The vorticity at which a superconducting ring nucleates in a non-uniform field

The linearized Ginzburg–Landau operator H = (−i∇ − A)² acts on the continuum ring 1/3 < r < 1, with ψ = 0 at r = 1/3 and ∂ψ/∂r = −2ψ at r = 1. The field is B = 2 − 8r², in the hole too, so A_φ = r − 2r³. Which angular factor e^(imφ) has the lowest level E, and what is E?

Bounds are rounded outwards (lower ones down, upper ones up). Gaps come from the printed numbers.

The enclosed flux is Φ = r² − 2r⁴ quanta, and sector m has the potential (m − Φ)²/r². Since −1 ≤ Φ ≤ 0.125, any m < −1 or m > 1 has a higher potential everywhere than the nearer of those two, and can't be lowest. Put r = 1/3 + (2/3)x and call the radial function f(x). For f > 0 obeying the boundary conditions, a sector's lowest level lies within the range of Hf/f (Barta). When its numerator and denominator are expanded in x^j(1 − x)^(n − j), with n the larger degree, Hf/f is a weighted mean of the ratios of their coefficients. Numerical solutions suggest separating the sectors at 9.8.

m = 0: Hf = [−(6561 + 13122x)f″ − 13122f′ + (196 + 728x − 528x² − 4448x³ − 2560x⁴ + 6144x⁵ + 7168x⁶ + 2048x⁷)f]/(2916 + 5832x), with f′(1) = −(4/3)f(1).
  f = x(12 − 12x + 8x² − 10x³ + 6x⁴ − x⁵), f′ = 12 − 24x + 24x² − 40x³ + 30x⁴ − 6x⁵,
  Hf/f = (158640 − 75540x + 649348x² − 907323x³ + 242360x⁴ + 39158x⁵ + 16196x⁶ − 6424x⁷ − 19792x⁸ − 7936x⁹ + 8192x¹⁰ + 2560x¹¹ − 1024x¹²)/(17496 + 17496x − 23328x² + 8748x³ − 20412x⁴ + 16038x⁵ − 2916x⁶).
The ratios are 158640/17496 ≈ 9.07, 1828140/227448 ≈ 8.04, 10288648/1323864 ≈ 7.77, 36332257/4586868 ≈ 7.92, 87359813/10555920 ≈ 8.28, 147950850/16998822 ≈ 8.70, 178908210/19623222 ≈ 9.12, 154541628/16339806 ≈ 9.46, 94165740/9726318 ≈ 9.68, 39258594/4031370 ≈ 9.74, 10525302/1103706 ≈ 9.54, 1594323/179334 ≈ 8.89, 98415/13122 ≈ 7.50, all below 9.8.

m = −1: Hf = [−(6561 + 26244x + 26244x²)f″ − (13122 + 26244x)f′ + (30976 + 14080x − 6848x² − 46976x³ − 32192x⁴ + 1024x⁵ + 19456x⁶ + 16384x⁷ + 4096x⁸)f]/(2916 + 11664x + 11664x²).
  f = x(21 − 21x + 27x² − 54x³ + 58x⁴ − 33x⁵ + 8x⁶), f′ = 21 − 42x + 81x² − 216x³ + 290x⁴ − 198x⁵ + 56x⁶,
  Hf/f = (344931 + 393399x + 3124638x² − 3606723x³ − 5258362x⁴ + 10609232x⁵ − 4423536x⁶ − 342240x⁷ − 79872x⁸ + 25824x⁹ + 31488x¹⁰ + 47616x¹¹ − 73728x¹² − 2048x¹³ + 16384x¹⁴)/(30618 + 91854x + 39366x² − 43740x³ − 72900x⁴ − 24786x⁵ + 157464x⁶ − 145800x⁷ + 46656x⁸).
The ratios are 344931/30618 ≈ 11.27, 5222433/520506 ≈ 10.03, 39627546/4019706 ≈ 9.86, 190128939/18738216 ≈ 10.15, 619081838/58962978 ≈ 10.50, 1418908354/132473880 ≈ 10.71, 2348152083/219084912 ≈ 10.72, 2858568966/270919728 ≈ 10.55, 2592344871/251777646 ≈ 10.30, 1761561189/175025610 ≈ 10.06, 892877256/89563482 ≈ 9.97, 329688063/32676696 ≈ 10.09, 83508408/8017542 ≈ 10.42, 12649608/1180980 ≈ 10.71, 807003/78732 ≈ 10.25, all above 9.8.

m = 1: Hf = [−(6561 + 26244x + 26244x²)f″ − (13122 + 26244x)f′ + (21904 − 11840x + 8704x² + 35968x³ + 9280x⁴ + 1024x⁵ + 19456x⁶ + 16384x⁷ + 4096x⁸)f]/(2916 + 11664x + 11664x²).
  f = x(13 − 13x + 3x²), f′ = 13 − 26x + 9x²,
  Hf/f = (424499 + 167763x − 187902x² + 159456x³ − 160416x⁴ + 288x⁵ + 133728x⁶ − 18432x⁷ − 50688x⁸ − 2048x⁹ + 6144x¹⁰)/(18954 + 56862x + 4374x² − 58320x³ + 17496x⁴).
The ratios are 424499/18954 ≈ 22.40, 4412753/246402 ≈ 17.91, 20424420/1369062 ≈ 14.92, 55635588/4298184 ≈ 12.94, 98931402/8488476 ≈ 11.65, 119975742/11066220 ≈ 10.84, 100439676/9672372 ≈ 10.38, 57401460/5604552 ≈ 10.24, 21522267/2060154 ≈ 10.45, 4782969/433026 ≈ 11.05, 472392/39366 ≈ 12.00, all above 9.8.

So the ground state has m = 0. Polynomials fitted to flatten Hf/f about the numerical energies, checked exactly, for it and for m = −1, which lies about 1.36 higher:
degree | E ≥ | E ≤ | m = −1 level ≥ | ≤ | E's gap/splitting | seconds
3 | 8.3 | 15.0 | 8 | 26 | 4.9 | 0.009
4 | 8.0 | 13.5 | 7 | 20 | 4.0 | 0.02
6 | 8.68 | 9.33 | 9.5 | 11.3 | 0.48 | 0.02
8 | 8.945 | 9.008 | 10.23 | 10.44 | 0.046 | 0.03
11 | 8.9743 | 8.9760 | 10.3271 | 10.3342 | 0.0013 | 0.04
15 | 8.975118 | 8.975131 | 10.330593 | 10.330657 | 9.6e-6 | 0.06

The candidate sectors' lowest levels are about 10.331 (m = −1), 8.975 (m = 0) and 11.332 (m = 1).

The lowest sector as B is scaled:
factor | m | lower | upper
0.3 | 0 | 8.8080 | 8.8082
0.55 | 0 | 8.8471 | 8.8473
0.85 | 0 | 8.9243 | 8.9244
1 | 0 | 8.9751 | 8.9752
1.1 | 0 | 9.0134 | 9.0136